Is there a gap in a qutrit chain with the moves 01 ↔ 02, 10 ↔ 20 and 11 ↔ 12 ↔ 22?

Each site of an infinite chain has the states |0⟩, |1⟩, |2⟩, and H = Σhᵢ, where hᵢ acts on 2 consecutive sites as P₁ + P₂ + P₃ + 2P₄, with orthogonal projectors on
P₁: 3|01⟩ + |02⟩
P₂: |10⟩ − |20⟩
P₃: |11⟩ − |12⟩ + 2|22⟩
P₄: |21⟩
Bound Δ, the infimum of the positive spectrum over all finite defects and domain walls between zero-energy states.

All bounds are rounded outwards (lower ones down, upper ones up). The percentage width comes from the printed bounds, as does the percentage after “at least”, which is rounded down.

The moves conserve the count N(1) + N(2). Up to period 3, the repeating pattern on which no term acts is 0.

Upper bounds. H maps a finite defect in such patterns only to other shapes and positions of it, and any positive level among these is at least Δ. A search of hundreds of defects for low levels gave these examples:
- …000 101 000…, …000 201 000…, …000 102 000… and …000 202 000… form a closed class, which stays in place. On it 5H = [[14,−1,−1,0], [−1,10,0,−1], [−1,0,10,−1], [0,−1,−1,6]]. Here the lowest level is (10 − 2√5)/5 ≤ 1.106.
- …000 11 000…, …000 21 000…, …000 12 000… and …000 22 000… form a closed class, which stays in place. On it 30H = [[47,9,−20,10], [9,78,0,−15], [−20,0,47,−1], [10,−15,−1,38]]. Here the lowest level is at most 0.6845, a root of 300x⁴ − 2100x³ + 5090x² − 4950x + 1611.
- …000 1 000… and …000 2 000… form a closed class, which stays in place. On it 5H = [[7,−1], [−1,3]]. Here the lowest level is (5 − √5)/5 ≤ 0.552787.

On 3 sites, h₁+h₂ splits the strings on which it acts into connected classes:
001 002 (and 1 more with this spectrum): [[9,3], [3,1]]/10, eigenvalues 0, 1
010 020: [[7,−1], [−1,3]]/5, characteristic polynomial 5x² − 10x + 4, eigenvalues (5 − √5)/5, (5 + √5)/5
011 012 021 022: [[32,−5,9,10], [−5,32,0,−1], [9,0,63,0], [10,−1,0,23]]/30, characteristic polynomial 300x⁴ − 1500x³ + 2590x² − 1830x + 441, eigenvalues 0.524, 0.981, 1.31, 2.19
101 102 201 202: [[14,3,−5,0], [3,6,0,−5], [−5,0,14,3], [0,−5,3,6]]/10, eigenvalues 0, 1 (×2), 2
110 120 210 220: [[4,−4,0,2], [−4,4,0,−2], [0,0,15,−3], [2,−2,−3,7]]/6, characteristic polynomial x(3x³ − 15x² + 22x − 9), eigenvalues 0, 0.686, 1.63, 2.68
111 112 121 122 211 212 221 222: [[2,−1,−1,2,0,0,2,0], [−1,2,0,−3,0,0,0,2], [−1,0,13,0,0,0,−2,0], [2,−3,0,5,0,0,0,−2], [0,0,0,0,13,−1,0,2], [0,0,0,0,−1,13,0,−2], [2,0,−2,0,0,0,16,0], [0,2,0,−2,2,−2,0,8]]/6, characteristic polynomial (x − 2)²(324x⁶ − 2592x⁵ + 7434x⁴ − 9072x³ + 4237x² − 421x + 4), eigenvalues 0.0106, 0.119, 0.828, 1.61, …

A short certificate, checked exactly, is M = 0.29{h₁,h₂} + 0.48{h₂,h₃} + 0.23{h₃,h₄} + 0.7{h₁,h₃} + 0.3{h₂,h₄} + {h₁,h₄} + ΣᵢΣ_P aᵢ(P) g(P) Pᵢ ≥ 0, where h = Σg(P) P:
projector | g | a₁, a₂, a₃, a₄ | g − Σa
P₁ | 1 | 0.08, 0.27, 0.23, 0.01 | 0.41
P₂ | 1 | 0.01, 0.22, 0.2, 0.16 | 0.41
P₃ | 1 | 0.45, 0.15, −0.07, 0.06 | 0.41
P₄ | 2 | 0.01, 0.75, 0.7, 0.13 | 0.41
The anticommutators have total weight 1 at each distance up to 3, as in H², and farther terms commute and have products ≥ 0. So the translates of M add up to at most H² − 0.41H, and Δ ≥ 0.41.

Lower bounds. Let εₘ be the least nonzero level of m consecutive terms with open ends. Terms more than 1 apart commute, so their products are ≥ 0, and ‖h‖ ≤ 2. Squaring the block and adding its translates, as Knabe did, then gives Δ ≥ (mεₘ − 2)/(m − 1), which no length below makes positive. More flexibly, a semidefinite program makes Σᵢⱼhᵢhⱼ/(m − |i − j|) − γΣhᵢ/m + Y⊗1 − 1⊗Y ≥ 0 on the block, where Y acts on the excited states of m − 1 terms, within each class of strings that they connect. Over all translates Y cancels and only distant products are missing, so H² ≥ γH and Δ ≥ γ.
m | largest matrix | εₘ ≥ | in the class of | unknowns in Y | γ | seconds
2 | 8 | 0.0106 | 111 | 4 | fails (≈ −1.1) | 0.03
3 | 16 | 0.0908 | 1110 | 63 | 0.533 | 0.1
4 | 32 | 0.0908 | 11100 | 332 | 0.552786 | 0.2
5 | 64 | 0.0908 | 111000 | – | not run | 0.08
6 | 128 | 0.0908 | 1110000 | – | not run | 0.2
7 | 256 | 0.0908 | 11100000 | – | not run | 0.7

What mattered at m = 4. Each version of that inequality is limited by a worst block state (uncertified), whose products at distance 0, 1, … add up to about the best γ, in units of its energy. With Y = 0 it has 52, 43, 5, ≈0% of its energy on successive terms (averaged over degenerate states), whereas Y forces equal shares.
version | % of its energy in the leading parts of h | products by distance | γ
Y = 0 | P₃: 68, P₄: 27, P₂: 5 | 1.269, −1.602, 0.058, ≈0 | none
no products beyond distance 1 | P₃: 66, P₄: 34, the rest: <1 | 1.337, −1.058 | 0.278
full | P₁: 50, P₂: 50 | 1.000, −0.447, ≈0, ≈0 | 0.552786

So 0.552786 ≤ Δ ≤ 0.552787, a width of under 0.001% of the upper bound. The level ε₇ ≤ 0.0909, with 54, 40, 6, ≈0, ≈0, ≈0, ≈0% of its energy on successive terms (averaged over its degenerate states), lies at least 83% below Δ: the ends put it inside the bulk gap.